How small can Cf³⁺ be?

The californium ion Cf³⁺ has 95 electrons and a fixed nucleus, with H = Σᵢ(−½∇ᵢ² − 98/rᵢ) + W (continuum, nonrelativistic, atomic units), where W sums 1/rᵢⱼ over 4465 pairs. What do bounds on energies prove about ⟨Σrᵢ⟩, ⟨Σrᵢ²⟩ and ⟨Σ1/rᵢ²⟩ in an exact ground state, of energy E?

Bounds are rounded outwards (lower ones down, upper ones up), as are the two percentages that pin ⟨Σ1/rᵢ²⟩. The gap and percentages come from the printed numbers.

The Hartree–Fock determinant [Rn] 5f⁹ ⁶H° gives E ≤ −29815. So for an observable A and any number t, a lower bound L on H + tA gives, in the ground state, t⟨A⟩ ≥ L − E ≥ L + 29815. Smearing the 95 electrons to Gaussians of width s lowers their repulsion, and their difference from a screening charge (charges q shaped like exp(−r²/a²)) has a positive Coulomb energy. Dropping that square gives Onsager's inequality W ≥ Σᵢu(rᵢ) − D, with u(r) = maxₛ[Σq erf(r/√(a² + s²))/r − 1/(√(2π)s)] and D = ΣΣqq′/√(π(a² + a′²)). That leaves independent electrons, whose lowest levels we add up. At t = 0, (q, a) = (3.8, 0.022), (14.9, 0.079), (38.1, 0.24), (36.7, 0.78) gives D ≤ 11399.03 (the unrounded sum of self-energies near 262, 1121, 2413, 689 and cross terms near 779, 678, 202, 2535, 787, 1933). At a few radii, with one term for each Gaussian and the smeared electron's self-energy last, adding the terms as rounded:

r | best s | u(r) | screened charge 98 − ru
0.01 | 0.011 | 165 + 210 + 179 + 53 − 36 = 571 | 92.3
0.03 | 0.016 | 112 + 199 + 178 + 53 − 25 = 517 | 82.5
0.1 | 0.035 | 38.0 + 133.8 + 167.7 + 52.7 − 11.4 = 380.8 | 59.9
0.3 | 0.082 | 12.7 + 49.7 + 115.0 + 50.3 − 4.9 = 222.8 | 31.2
1 | 0.28 | 3.80 + 14.90 + 38.10 + 33.47 − 1.42 = 88.85 | 9.2
3 | 1.2 | 1.27 + 4.96 + 12.69 + 12.20 − 0.33 = 30.79 | 5.6

Lower bounds on the filled levels of −½∇² − 98/r + u are 1s² −4246.07, 2s² −753.20, 2p⁶ −732.46, 3s² −196.93, 3p⁶ −186.17, 3d¹⁰ −165.55, 4s² −53.20, 4p⁶ −48.01, 4d¹⁰ −38.15, 4f¹⁴ −24.34, 5s² −13.16, 5p⁶ −11.00, 5d¹⁰ −7.12, 6s² −3.17, 6p⁶ −2.57, 5f⁹ −2.47, so E ≥ −18883.91 − 11399.03 ≥ −30283. That gap, 468 or 1.6% of the upper bound's size, gets divided by t, so t can't be small, while a large t distorts the atom.

The virial theorem puts the kinetic energy at T ≤ 30283. Hardy's inequality gives ⟨Σ1/rᵢ²⟩ ≤ 8T ≤ 242264. Filling oscillator shells, 2 × 1.5 + 6 × 2.5 + 12 × 3.5 + 20 × 4.5 + 30 × 5.5 + 25 × 6.5 = 477.5, gives ⟨Σrᵢ²⟩ ≥ 477.5²/2T ≥ 3.7. Filling hydrogenic ones gives ⟨Σ1/rᵢ⟩ ≤ 2√((2/2 + 8/8 + 18/18 + 32/32 + 35/50)T) ≤ 755, so ⟨Σrᵢ⟩ ≥ 95²/755 ≥ 11.9. Adding tA to the one-electron potential, and refitting the screening, gives, around the best t:

A | t | L | ⟨A⟩
Σ1/rᵢ² | −0.02 | −31410 | ≤ 79750
Σ1/rᵢ² | −0.05 | −33605 | ≤ 75800
Σ1/rᵢ² | −0.1 | −40784 | ≤ 109690
Σ1/rᵢ² | 0.03 | −28907 | ≥ 30266
Σ1/rᵢ² | 0.07 | −27454 | ≥ 33728
Σ1/rᵢ² | 0.15 | −25306 | ≥ 30060
Σrᵢ | 50 | −28426 | ≥ 27.7
Σrᵢ | 100 | −26843 | ≥ 29.7
Σrᵢ | 200 | −23988 | ≥ 29.1
Σrᵢ² | 50 | −29232 | ≥ 11.6
Σrᵢ² | 100 | −28491 | ≥ 13.2
Σrᵢ² | 200 | −27270 | ≥ 12.7

With the term 100r², (q, a) = (2.4, 0.017), (9, 0.055), (25.3, 0.15), (58.2, 0.4) gives D ≤ 14035.59 and, per electron, the lower bounds 1s² −4197.77, 2s² −708.68, 2p⁶ −687.60, 3s² −155.44, 3p⁶ −144.50, 3d¹⁰ −123.42, 4s² −12.50, 4p⁶ −7.30, 4d¹⁰ 2.55, 4f¹⁴ 16.16, 5s² 39.84, 5p⁶ 42.44, 5d¹⁰ 47.15, 5f¹⁴ 52.79, 5g³ 56.10, so H + tA ≥ −14454.46 − 14035.59 ≥ −28491. Hence ⟨Σrᵢ²⟩ ≥ (−28491 + 29815)/100 ≥ 13.2. Compared with t = 0, this filling has 5 more in 5f and 3 more in 5g, with 2 fewer in 6s and 6 fewer in 6p.

With the term 100r, (q, a) = (2.4, 0.017), (10, 0.057), (27.4, 0.16), (54.9, 0.41) gives D ≤ 14092.00 and, per electron, the lower bounds 1s² −4192.99, 2s² −699.85, 2p⁶ −679.49, 3s² −141.13, 3p⁶ −130.69, 3d¹⁰ −110.70, 4s² 8.10, 4p⁶ 13.16, 4d¹⁰ 22.68, 4f¹⁴ 35.64, 5s² 61.43, 5p⁶ 63.94, 5d¹⁰ 68.49, 5f¹⁴ 74.11, 5g³ 78.71, so H + tA ≥ −12750.03 − 14092.00 ≥ −26843. Hence ⟨Σrᵢ⟩ ≥ (−26843 + 29815)/100 ≥ 29.7.

The term −0.05/r² lowers the effective l of s states to √(¼ − 0.1) − ½ = −0.11. Then (q, a) = (3.4, 0.018), (14.5, 0.073), (38.1, 0.23), (37.6, 0.77) gives D ≤ 11606.52 and, per electron, the lower bounds 1s² −5514.42, 2s² −880.76, 2p⁶ −762.25, 3s² −225.31, 3p⁶ −192.04, 3d¹⁰ −167.40, 4s² −60.95, 4p⁶ −49.51, 4d¹⁰ −38.53, 4f¹⁴ −24.23, 5s² −15.29, 5p⁶ −11.34, 5d¹⁰ −7.15, 6s² −3.50, 6p⁶ −2.57, 5f⁹ −2.39, so H + tA ≥ −21998.25 − 11606.52 ≥ −33605. Hence ⟨Σ1/rᵢ²⟩ ≤ (−33605 + 29815)/(−0.05) ≤ 75800.

For comparison, per electron in the determinant's (not canonical) orbitals:

subshell | ⟨1/r²⟩ | ⟨r⟩ | ⟨r²⟩
1s | 19026 | 0.0154 | 0.000318
2s | 2169 | 0.0643 | 0.00485
2p | 725 | 0.0542 | 0.00355
3s | 515 | 0.159 | 0.0289
3p | 173 | 0.151 | 0.0263
3d | 102 | 0.130 | 0.0198
4s | 144 | 0.336 | 0.127
4p | 48.2 | 0.334 | 0.126
4d | 27.3 | 0.328 | 0.123
4f | 17.1 | 0.310 | 0.112
5s | 38.7 | 0.682 | 0.518
5p | 12.6 | 0.707 | 0.559
5d | 6.38 | 0.777 | 0.683
5f | 2.70 | 1.02 | 1.24
6s | 6.93 | 1.54 | 2.65
6p | 2.09 | 1.71 | 3.26
sum over all 95 | 51185 | 49.2 | 51.5

So ⟨Σ1/rᵢ²⟩, of which 1s supplies 74%, is pinned between 65% and 149% of the determinant's value. The bound on ⟨Σrᵢ⟩ reaches 60% (from T alone, 24%), and that on ⟨Σrᵢ²⟩, of which 6p supplies 38%, reaches 26% (from T alone, 7.2%). Neither gets an upper bound, since for t < 0 the energy is unbounded below.